Testing second-order perturbation theory for a hindered plane rotor

(a) A plane rotor has H = −d²/dθ² + V with V = −(1/2) cos θ + cos 2θ, on 2π-periodic functions and in units of its rotational constant. E₀ is its lowest energy among states odd in θ. Let C be the energy through second order in P = V. First order is too high and the second-order term is negative, which suggests E₀ ≥ C. Prove or refute this.
(b) As in (a), with V = −cos θ + cos 2θ.

Bounds are rounded outwards (lower ones down, upper ones up), energy variances are rounded up, and in the proof C is rounded towards E₀. Gaps and percentages come from the rounded numbers as printed.

(a) Writing ψ = f(θ) sin θ turns H into −∇² + V on f, where ∇²f = f″ + 2f′ cot θ, with weight sin²θ, and V gains the constant 1. With c = cos θ ∈ [−1, 1] and the constant 1 included, V = 2c² − c/2.

Without P = 2c² − c/2 − 1 the state is φ = 1, at energy 1. Averaging over the normalized measure, ⟨cⁿ⁺²⟩/⟨cⁿ⟩ = (n + 1)/(n + 4) and odd moments vanish, so ⟨c²⟩ = 1/4 and ⟨c⁴⟩ = 1/8. Then the first order is ⟨2c² − c/2 − 1⟩ = 1/2 − 1 = −1/2. The correction gφ solves −∇²g = −2c² + c/2 + 1/2, and matching powers gives g = c/6 − c²/4. The second order is
  ⟨g(P + 1/2)⟩ = ⟨−c⁴/2 + 11c³/24 + c²/24 − c/12⟩ = −1/16 + 1/96 = −5/96
so C = 1 − 1/2 − 5/96 = 43/96 < 0.44792.

Let E₁ be the next level in this sector. Without V, level n is n(n + 2). Since
  V + 1/32 = 2c² − c/2 + 1/32 = 2(c − 1/8)² ≥ 0
min–max gives E₁ ≥ 3 − 1/32 = 95/32 > 17/6. If E₁ ≥ ρ, then (H − E₀)(H − ρ) ≥ 0, so a state of mean energy η < ρ and variance σ² gives Temple's bounds η − σ²/(ρ − η) ≤ E₀ ≤ η.

For f = 1 + c/8 − c²/5, Hf = −2c⁴/5 + 7c³/20 + 27c²/80 − c/8 + 2/5. Averaging over the normalized measure, ⟨cⁿ⁺²⟩/⟨cⁿ⟩ = (n + 1)/(n + 4) and odd moments vanish, so ⟨c²⟩ = 1/4, ⟨c⁴⟩ = 1/8, ⟨c⁶⟩ = 5/64 and ⟨c⁸⟩ = 7/128. Then
  ‖f‖² = ⟨c⁴/25 − c³/20 − 123c²/320 + c/4 + 1⟩ = 1/200 − 123/1280 + 1 = 5817/6400
  (f, Hf) = ⟨2c⁶/25 − 3c⁵/25 − 339c⁴/800 + 267c³/640 + 387c²/1600 − 3c/40 + 2/5⟩ = 1/160 − 339/6400 + 387/6400 + 2/5 = 331/800
  ‖Hf‖² = ⟨4c⁸/25 − 7c⁷/25 − 59c⁶/400 + 269c⁵/800 − 1879c⁴/6400 + 313c³/1600 + 457c²/1600 − c/10 + 4/25⟩ = 7/800 − 59/5120 − 1879/51200 + 457/6400 + 4/25 = 9827/51200
so η = (331/800)/(5817/6400) = 2648/5817 and σ² = (9827/51200)/(5817/6400) − (2648/5817)² < 0.00395. Thus E₀ ≥ 2648/5817 − 0.00395/(17/6 − 2648/5817) > 0.45355. That exceeds C, so the claim is true here.

So 0.45355 ≤ E₀ ≤ 0.45522, a gap of 0.11% of the height above the bottom of the well (1.49). Numerically (uncertified) E₀ ≈ 0.454908. On the same scale the lower bound misses it by 0.091%, and the upper by 0.021%. C ≈ 0.447917 lies below the numerical E₀ by 0.47% of that scale.

(b) With c = cos θ ∈ [−1, 1] and the constant 1 included, V = 2c² − c.

Without P = 2c² − c − 1 the state is φ = 1, at energy 1. Averaging over the normalized measure, ⟨cⁿ⁺²⟩/⟨cⁿ⟩ = (n + 1)/(n + 4) and odd moments vanish, so ⟨c²⟩ = 1/4 and ⟨c⁴⟩ = 1/8. Then the first order is ⟨2c² − c − 1⟩ = 1/2 − 1 = −1/2. The correction gφ solves −∇²g = −2c² + c + 1/2, and matching powers gives g = c/3 − c²/4. The second order is
  ⟨g(P + 1/2)⟩ = ⟨−c⁴/2 + 11c³/12 − 5c²/24 − c/6⟩ = −1/16 − 5/96 = −11/96
so C = 1 − 1/2 − 11/96 = 37/96 < 0.3855.

Without V, level n is n(n + 2). Since
  V + 1/8 = 2c² − c + 1/8 = 2(c − 1/4)² ≥ 0
min–max gives E₁ ≥ 3 − 1/8 = 23/8.

For f = 1 + c/4 − c²/6, Hf = −c⁴/3 + 2c³/3 + 5c²/12 − c/4 + 1/3. Averaging over the normalized measure, ⟨cⁿ⁺²⟩/⟨cⁿ⟩ = (n + 1)/(n + 4) and odd moments vanish, so ⟨c²⟩ = 1/4, ⟨c⁴⟩ = 1/8, ⟨c⁶⟩ = 5/64 and ⟨c⁸⟩ = 7/128. Then
  ‖f‖² = ⟨c⁴/36 − c³/12 − 13c²/48 + c/2 + 1⟩ = 1/288 − 13/192 + 1 = 539/576
  (f, Hf) = ⟨c⁶/18 − 7c⁵/36 − 17c⁴/72 + 13c³/16 + 43c²/144 − c/6 + 1/3⟩ = 5/1152 − 17/576 + 43/576 + 1/3 = 49/128
  ‖Hf‖² = ⟨c⁸/9 − 4c⁷/9 + c⁶/6 + 13c⁵/18 − 55c⁴/144 + 17c³/72 + 49c²/144 − c/6 + 1/9⟩ = 7/1152 + 5/384 − 55/1152 + 49/576 + 1/9 = 193/1152
so η = (49/128)/(539/576) = 9/22 and σ² = (193/1152)/(539/576) − (9/22)² = 277/23716. Thus E₀ ≥ 9/22 − (277/23716)/(23/8 − 9/22) = 8599/21266 > 0.4043. That exceeds C, so the claim is true here.

So 0.4043 ≤ E₀ ≤ 0.4091, a gap of 0.31% of the height above the bottom of the well (1.53). Numerically (uncertified) E₀ ≈ 0.40810. On the same scale the lower bound misses it by 0.25%, and the upper by 0.065%. C ≈ 0.38542 lies below the numerical E₀ by 1.5% of that scale.